Young-diagram inequalities for an SU(4) strip with three sites, one square and two pentagons per cell

For each n ∈ ℤ, the sites aₙ, bₙ and cₙ have four states (colours), P swaps two sites, and

H = Σₙ [P(aₙ, cₙ) + P(aₙ, aₙ₊₁) + P(aₙ, bₙ₊₁) + P(bₙ, cₙ₊₁) + P(cₙ, aₙ₊₂)].

Bound the ground-state energy per cell, e, in exact rationals.

Bounds are rounded outwards (lower ones down, upper ones up), but values after ≈ are rounded to the nearest. The gap and percentages come from the printed bounds.

Averaged over n, let x = ⟨P(aₙ, cₙ)⟩, y = ⟨P(aₙ, aₙ₊₁)⟩, z = ⟨P(aₙ, bₙ₊₁)⟩, u = ⟨P(bₙ, cₙ₊₁)⟩ and v = ⟨P(cₙ, aₙ₊₂)⟩, so that e = x + y + z + u + v. A block here is two groups of sites, with one coupling inside each and one between them. The sum P(A) of all swaps in a group equals Σ(column − row) over the boxes of its Young diagram, which has at most four rows and is written by row lengths. The swaps across are P(A; B) = P(A ∪ B) − P(A) − P(B), and α⊗β → γ gives the diagrams of A, B and A ∪ B. A block's lowest level is a linear inequality on the means, and a linear program combines these.

Single bonds give x ≥ −1, y ≥ −1, z ≥ −1, u ≥ −1 and v ≥ −1, so e ≥ −1 − 1 − 1 − 1 − 1 = −5. Such blocks of three or four gain nothing in x, y, z, u and v alone.

Blocks of five sites:
- P(c₁, a₂, c₃, b₄; a₃) is least for [211]⊗[1] → [2111], at −5 + 2 = −3, so x + y + z + v ≥ −3 (the last optimum had −4).
Then e = (x + y + z + v) + u ≥ −3 − 1 = −4. An optimal point is x = −1, y = −1/2, z = −1, u = −1, v = −1/2. Such blocks of six gain nothing in x, y, z, u and v alone.

Bring in the uncoupled p = ⟨P(bₙ, aₙ₊₁)⟩, which must cancel in the end:
- P(c₁, a₂, c₃, a₄, b₄; a₃) is least for [221]⊗[1] → [2211], at −5 + 2 = −3, tied with [311]⊗[1] → [3111], so x + 2y + z + v ≥ −3 (was −7/2).
- P(c₁, a₂, b₂, c₃, b₄; a₃) is least for [221]⊗[1] → [2211], at −5 + 2 = −3, tied with [311]⊗[1] → [3111], so x + y + z + v + p ≥ −3.
- 2P(b₁, a₂; c₂) − P(b₁, a₂) is least for [11]⊗[1] → [111], at 2(−3 + 1) − (−1) = −3, tied with [2]⊗[1] → [21], so 2x + 2u − p ≥ −3.
Then e = (2/5)(x + 2y + z + v) + (1/5)(x + y + z + v + p) + (1/5)(2x + 2u − p) + (2/5)z + (3/5)u + (2/5)v ≥ −6/5 − 3/5 − 3/5 − 2/5 − 3/5 − 2/5 = −19/5 = −3.8. An optimal point is x = −3/5, y = −1/5, z = −1, u = −1, v = −1, p = −1/5.

Bring in the uncoupled q = ⟨P(aₙ, cₙ₊₂)⟩, which must cancel in the end:
- P(c₁, a₂, b₂, c₃; a₁, a₃) is least for [211]⊗[2] → [2211], at −5 + 2 − 1 = −4, tied with [22]⊗[11] → [2211], [22]⊗[2] → [222] and [31]⊗[11] → [3111], so 2x + 2y + z + v + p + q ≥ −4.
- 2P(a₁, c₃; b₂) − P(a₁, c₃) is least for [11]⊗[1] → [111], at 2(−3 + 1) − (−1) = −3, tied with [2]⊗[1] → [21], so 2z + 2u − q ≥ −3.
Then e = (1/3)(x + 2y + z + v) + (1/6)(2x + 2y + z + v + p + q) + (1/6)(2x + 2u − p) + (1/6)z + (1/6)(2z + 2u − q) + (1/3)u + (1/2)v ≥ −1 − 2/3 − 1/2 − 1/6 − 1/2 − 1/3 − 1/2 = −11/3 ≈ −3.6667. An optimal point is x = −1/3, y = −1/3, z = −1, u = −1, v = −1, p = 1/3, q = −1.

All two-group blocks of up to six among nine consecutive sites (ordered a₁, b₁, c₁, a₂, …), with 24 unknowns, give e ≥ −3.6582 from 20 inequalities, a separate certificate that is not printed. The uncoupled p and q were picked with hindsight, by trying subsets of the means in this program's certificate.

From above, take products of antisymmetrized blocks. A swap is −1 inside one, and between blocks its mean is the chance of equal colours. Periods of 1, 2, 3 and 4 cells were searched.
- Single sites, repeated every two cells: give colour 1 to a₁, b₁, colour 2 to c₁, a₂ and colour 3 to b₂, c₂. Then x = 0, y = 0, z = 0, u = 0 and v = 0, so e ≤ 0.
- Pairs, repeated every two cells: antisymmetrize a₁a₂ in colours {1, 2}, b₁c₂ in colours {3, 4} and b₂c₃ in colours {3, 4}. Then x = 0, y = (−1 + 1/2)/2 = −1/4, z = 0, u = −1 and v = 0, so e ≤ −5/4 = −1.25.
- Up to four sites, repeated every four cells: antisymmetrize a₁c₁a₂c₂ in a singlet, b₂a₃c₃b₄ in a singlet and b₃a₄c₄b₅ in a singlet. Then x = −1, y = (−1 + 3×1/4)/4 = −1/16, z = (2×1/4 − 2×1)/4 = −3/8, u = (2×1/4 − 2×1)/4 = −3/8 and v = 1/4, so e ≤ −25/16 = −1.5625.

Numerically, weighted clusters of 8 sites certify e ≥ −3.880 (0.6 s for the best cluster tried), and a matrix-product state of bond dimension 32 certifies e ≤ −1.993 (15 s). The gap between the rational bounds −3.6582 (from all two-group blocks) and −25/16 is 2.10, about 65% of the best upper bound's depth below the infinite-temperature energy of 1.25.

The matrix-product state has x = −0.616, y = −0.362, z = −0.365, u = −0.705, v = 0.055, p = −0.167 and q = 0.154 (uncertified).

With coupling J on the v bonds, e = x + y + z + u + Jv. Keep to coupled pairs. Other blocks then matter too:
- P(a₁, c₂, a₃, b₃; a₂) is least for [211]⊗[1] → [2111], at −5 + 2 = −3, so x + 2y + z ≥ −3.

J | optimal x, y, z, u, v | e ≥
0 to 1/2 | −1, −1/2, −1, −1, 0 | −7/2
1/2 to 4 | −1, 0, −1, −1, −1 | −3 − J